Bounds on the spin states of a linear bridge between formally t₂g¹ and t₂g³ ions

The cluster has eight orbitals and eight electrons, with model parameters in eV:
- ion A: orbitals xz, yz and xy at ε = −0.6; U = 5, J = 0.8
- ligand L: orbitals x and y at ε = −8; U = 4, J = 0.8
- ion B: orbitals xz, yz and xy at ε = −10.3, with yz raised by 1; U = 5, J = 0.8
Each atom has Σ εᵢnᵢ + U Σ nᵢ↑nᵢ↓, plus Kanamori's (U − 5J/2)nᵢnⱼ − 2J Sᵢ·Sⱼ + J(c†ᵢ↑c†ᵢ↓cⱼ↓cⱼ↑ + h.c.) for each pair of its orbitals. The hopping −t Σσ (c†ᵢσ cⱼσ + h.c.) has t = 0.6 for A(xz)–L(x), A(yz)–L(y), B(xz)–L(x) and B(yz)–L(y).

E(S) is this finite model's lowest energy with total spin S, measured from −38.7 eV, the rounded minimum without hopping. Which spin is lowest, and how much of the Hilbert space does a proof need?

Bounds are rounded outwards (lower ones down, upper ones up, after a tiny safety margin that can shift even round values). Unless stated otherwise, differences and percentages come from the printed numbers.

Write n(s) for an atom with n electrons and spin s. The atomic multiplets used below are
- A: 1(1/2) at −0.6; 2(1) at 1.4; 2(0) at 3; 3(3/2) at 6
- L: 2(1) at −14.4; 2(0) at −12.8; 3(1/2) at −16; 4(0) at −16
- B: 2(1) at −18 and −17; 3(3/2) at −22.1; 3(1/2) at −19.7; 4(1) at −20.6 and −19.6

Sort the states of spin S into classes by the multiplet on each atom. If a state's parts have lengths xₖ, then ⟨H⟩ ≥ Σ fₖxₖ² − 2Σ τₖₗxₖxₗ, where fₖ is class k's atomic energy and τₖₗ, for l < k, is the norm of the hopping between two classes. So this comparison matrix's lowest eigenvalue bounds E(S) from below. H also conserves the parity of the electron count in each of {A(xz), L(x), B(xz)}, {A(yz), L(y), B(yz)}, A(xy) and B(xy), so each parity sector can have its own matrix, and E(S) is at least the least of their bounds. Numerically a lowest state lies in (odd, odd, odd, odd) for S = 1 and 2. There the matrix has 144 classes for S = 1 and 80 classes for S = 2, of which the table lists the main ones.

class | A L B | f | τ to earlier rows, S = 1 | τ to earlier rows, S = 2 | x² at the bound, S = 2 | true weight
1 | 1(1/2) 4(0) 3(3/2) | 0 | – | – | 0.687 | 0.739
2 | 1(1/2) 3(1/2) 4(1) | 1.5 | 0.600 to 1 | 0.600 to 1 | 0.065 | 0.067
3 | 2(1) 3(1/2) 3(3/2) | 2 | 1.04 to 1 | 1.04 to 1 | 0.171 | 0.134
4 | 1(1/2) 4(0) 3(1/2) | 2.4 | 0.600 to 2 | no such state | – | –
5 | 1(1/2) 3(1/2) 4(1) | 2.5 | 0.600 to 1, 0.600 to 4 | 0.600 to 1 | 0.030 | 0.031
6 | 2(0) 3(1/2) 3(3/2) | 3.6 | 0.600 to 1 | 0.600 to 1 | 0.017 | 0.016
7 | 2(1) 3(1/2) 3(1/2) | 4.4 | 1.04 to 4 | – | 0.001 | 0.00005
8 | 2(1) 2(1) 4(1) | 5.1 | 0.735 to 2, 0.600 to 3, 0.600 to 7 | 0.600 to 2, 0.600 to 3, 0.490 to 7 | 0.006 | 0.002
9 | 2(1) 2(1) 4(1) | 6.1 | 0.600 to 3, 0.735 to 5, 0.600 to 7 | 0.600 to 3, 0.600 to 5, 0.490 to 7 | 0.003 | 0.001
10 | 2(1) 4(0) 2(1) | 6.1 | 0.693 to 3, 0.490 to 7 | 0.693 to 3, 0.490 to 7 | 0.002 | 0.0004
11 | 2(1) 2(0) 4(1) | 6.7 | 0.600 to 2, 0.490 to 3, 0.346 to 7 | 0.600 to 2, 0.490 to 3, 0.346 to 7 | 0.003 | 0.002
12 | 2(1) 4(0) 2(1) | 7.1 | 0.693 to 3, 0.490 to 7 | 0.693 to 3, 0.490 to 7 | 0.002 | 0.0003
13 | 2(1) 2(0) 4(1) | 7.7 | 0.490 to 3, 0.600 to 5, 0.346 to 7 | 0.490 to 3, 0.600 to 5, 0.346 to 7 | 0.002 | 0.0008
14 | 3(3/2) 2(1) 3(3/2) | 8.2 | 0.980 to 3 | 0.980 to 3 | 0.002 | 0.002
the rest | … | … | … | … | 0.009 | 0.004

With their entries unrounded, the whole matrices' lowest eigenvalues are at least −0.9998 and −0.9229. Next, keep all states below a cut in f. Alone they give an upper bound. Keeping their coupling to the rest, whose own block is replaced by floors from its comparison matrix, gives a lower bound. For S = 2 the cuts keep 3, 33, 85, 196 and 411 of 720 states. The last row is a verified diagonalization, and the others took 65 s in all.

method | E(1) | E(2)
classes by charge alone | ≥ −1.3562 | ≥ −1.0193
classes by multiplet | ≥ −1.3507 | ≥ −1.0000
classes by multiplet and parity | ≥ −1.0093 | ≥ −0.9229
cut at 1 eV | [−1.010, 0.001] | [−0.923, 0.001]
cut at 3 eV | [−0.978, −0.681] | [−0.923, −0.681]
cut at 6 eV | [−0.880, −0.763] | [−0.875, −0.758]
cut at 10 eV | [−0.8327, −0.8115] | [−0.8394, −0.8185]
cut at 16 eV | [−0.8278, −0.8261] | [−0.8343, −0.8323]
all states | [−0.82744, −0.82743] | [−0.83398, −0.83397]

For S = 2 the multiplet bound in the sector shown misses the last row's upper end by 0.08893 eV, or 11% of |E(2)|, which measures the gain from hopping. Making the true state's couplings between classes all negative accounts for 0.4% of the unrounded slack; that part is interference around loops of classes. The ground state is a quintet, as the same diagonalization puts the spins not shown at or above 0.436 eV, and the triplet is 6.53 to 6.55 meV higher. Given its upper bound, the rows down to the cut at 10 eV already exclude the other spin shown. Comparing the bounds by multiplet and parity with each other would wrongly favour S = 1.

With every hopping scaled, the bound by multiplet and parity and a Lanczos vector give these brackets.

factor | E(1) | E(2) | width/|E(2)|
0.25 | [−0.0639, −0.0627] | [−0.06338, −0.06281] | 0.91%
0.5 | [−0.254, −0.238] | [−0.2472, −0.2391] | 3.4%
1.5 | [−2.374, −1.610] | [−1.943, −1.631] | 19%
2 | [−4.036, −2.515] | [−3.247, −2.556] | 27%